Classical spins with compass and single-ion terms on the checkerboard lattice, with J₁, J₂, K₂, J₂′ and A

The infinite checkerboard lattice consists of the integer points (x, y) with x + y odd, with metric R² = x² + y². Only symmetries that also keep the grid of points with x and y both even count. Each site has a classical unit vector S in three dimensions, and each pair of class 1 has the energy J₁ S·S′, each pair of class 2 has the energy J₂ S·S′ + K₂(n·S)(n·S′) and each pair of class 2′ has the energy J₂′ S·S′. For the separation (x, y) from S to S′, n is the shortest integer vector along (x, y, 0). Each site adds A S_z².

class | R² | example | pairs per site
1 | 2 | (1,0) to (0,1) | 2
2 | 4 | (−1,0) to (1,0) | 1
2′ | 4 | (0,1) to (2,1) | 1

Bound the ground-state energy per site, E₀, for (J₁, J₂, K₂, J₂′, A) = (5, 3, −2, −2, −3), (−1, −2, 2, −2, −1), (4, 1, 3, 2, 3) and (−1, 3, 3, −2, −2).

Lower bounds given as decimals are rounded down. Gaps come from the printed bounds.

The Luttinger–Tisza method relaxes |S| = 1 on every site to ⟨|S|²⟩ = 1 on average. The energy is then a quadratic form in Fourier modes, so E₀ ≥ min λ(k), where λ is the lowest eigenvalue of Λ = ½ Σ M e^(ik·r), summed over the separations r from one sublattice to another, with M the matrix of a bond S·MS′ (and twice the single-ion matrix at r = 0). Here k·r = ux + vy, and the sublattices are those of (0,1) and (1,0). The nonzero upper entries are
Λ(1x,1x) = J₂ cos 2v + J₂′ cos 2u
Λ(1x,2x) = Λ(1y,2y) = Λ(1z,2z) = 2J₁ cos u cos v
Λ(1y,1y) = J₂ cos 2v + K₂ cos 2v + J₂′ cos 2u
Λ(1z,1z) = J₂ cos 2v + J₂′ cos 2u + A
Λ(2x,2x) = J₂ cos 2u + K₂ cos 2u + J₂′ cos 2v
Λ(2y,2y) = J₂ cos 2u + J₂′ cos 2v
Λ(2z,2z) = J₂ cos 2u + J₂′ cos 2v + A

Symmetric points of the zone, with some exact eigenvalues, are:
k₁ = (0°, 0°): J₂ + J₂′ + A − 2J₁, 2J₁ + J₂ + J₂′ + A, and four more
k₂ = (90°, 0°): J₂′ − J₂ − K₂, J₂ − J₂′, J₂′ − J₂, J₂ + K₂ − J₂′, J₂ − J₂′ + A, J₂′ + A − J₂
k₃ = (90°, 90°): −J₂ − K₂ − J₂′ (×2), −J₂ − J₂′ (×2), A − J₂ − J₂′ (×2)

For (5, 3, −2, −2, −3), the largest singular value of M is 5 in class 1, 3 in class 2 and 2 in class 2′, and the single-ion term is at least −3, so term by term E₀ ≥ −2·5 − 3 − 2 − 3 = −18.
In floating point, λ = −12, −8, −4 at the symmetric points. The least found is −12, at k₁. A grid of N steps along each reciprocal period misses at most B(2π/N)²/8, where B sums bounds on Λ's second derivatives in those phases. With B = 11, the grids N = 8, 64, 8192 (refined only where needed, in interval arithmetic) each have the least λ = −12, and so prove E₀ ≥ −12.85, −12.014, −12.0001, in 0.1 s.
Collinear spins with periods (2,0), (0,2), pointing along [0,0,1] at (1,0); [0,0,−1] at (0,1), have energies per site, coupling by coupling, of (−10, 3, 0, −2, −3) and E = −12. So −12.0001 ≤ E₀ ≤ −12. Relative to the size of the upper bound, the gaps were 50% (terms) and 0.00083% (Luttinger–Tisza, all from the grid and rounding).

For (−1, −2, 2, −2, −1), the largest singular value of M is 1 in class 1, 2 in class 2 and 2 in class 2′, and the single-ion term is at least −1, so term by term E₀ ≥ −2·1 − 2 − 2 − 1 = −7.
Here λ = −7, −2, 2 at the symmetric points. The least found is −7, at k₁.
Parallel spins along (0,0,−1) have energies (−2, −2, 0, −2, −1) and E = −7. So E₀ = −7.

For (4, 1, 3, 2, 3), the largest singular value of M is 4 in class 1, 4 in class 2 and 2 in class 2′, and the single-ion term is at least 0, so term by term E₀ ≥ −2·4 − 4 − 2 = −14.
Here λ = −3.6394, −2, −6 at the symmetric points. The least found is −6, at k₃. With B = 12, the grids N = 8, 64, 8192 each have the least λ = −6, and so prove E₀ ≥ −6.93, −6.015, −6.0001.
Coplanar spins with periods (2,2), (2,−2), pointing along [−1,0,0] at (1,0); [0,1,0] at (0,1); [1,0,0] at (3,0); [0,−1,0] at (2,1), have energies (0, −1, −3, −2, 0) and E = −6. So −6.0001 ≤ E₀ ≤ −6. The gaps were 133% (terms) and 0.0017% (Luttinger–Tisza, all from the grid and rounding).

For (−1, 3, 3, −2, −2), the largest singular value of M is 1 in class 1, 6 in class 2 and 2 in class 2′, and the single-ion term is at least −2, so term by term E₀ ≥ −2·1 − 6 − 2 − 2 = −12.
Here λ = −3, −8, −4 at the symmetric points. The least found is −8, at k₂. With B = 13, the grids N = 8, 64, 8192 each have the least λ = −8, and so prove E₀ ≥ −9.1, −8.016, −8.0001.
Coplanar spins with periods (4,0), (0,4), pointing along [−1,0,0] at (1,0), (1,2); [0,1,0] at (0,1), (2,1); [1,0,0] at (3,0), (3,2); [0,−1,0] at (0,3), (2,3), have energies (0, −3, −3, −2, 0) and E = −8. So −8.0001 ≤ E₀ ≤ −8. The gaps were 50% (terms) and 0.0013% (Luttinger–Tisza, all from the grid and rounding).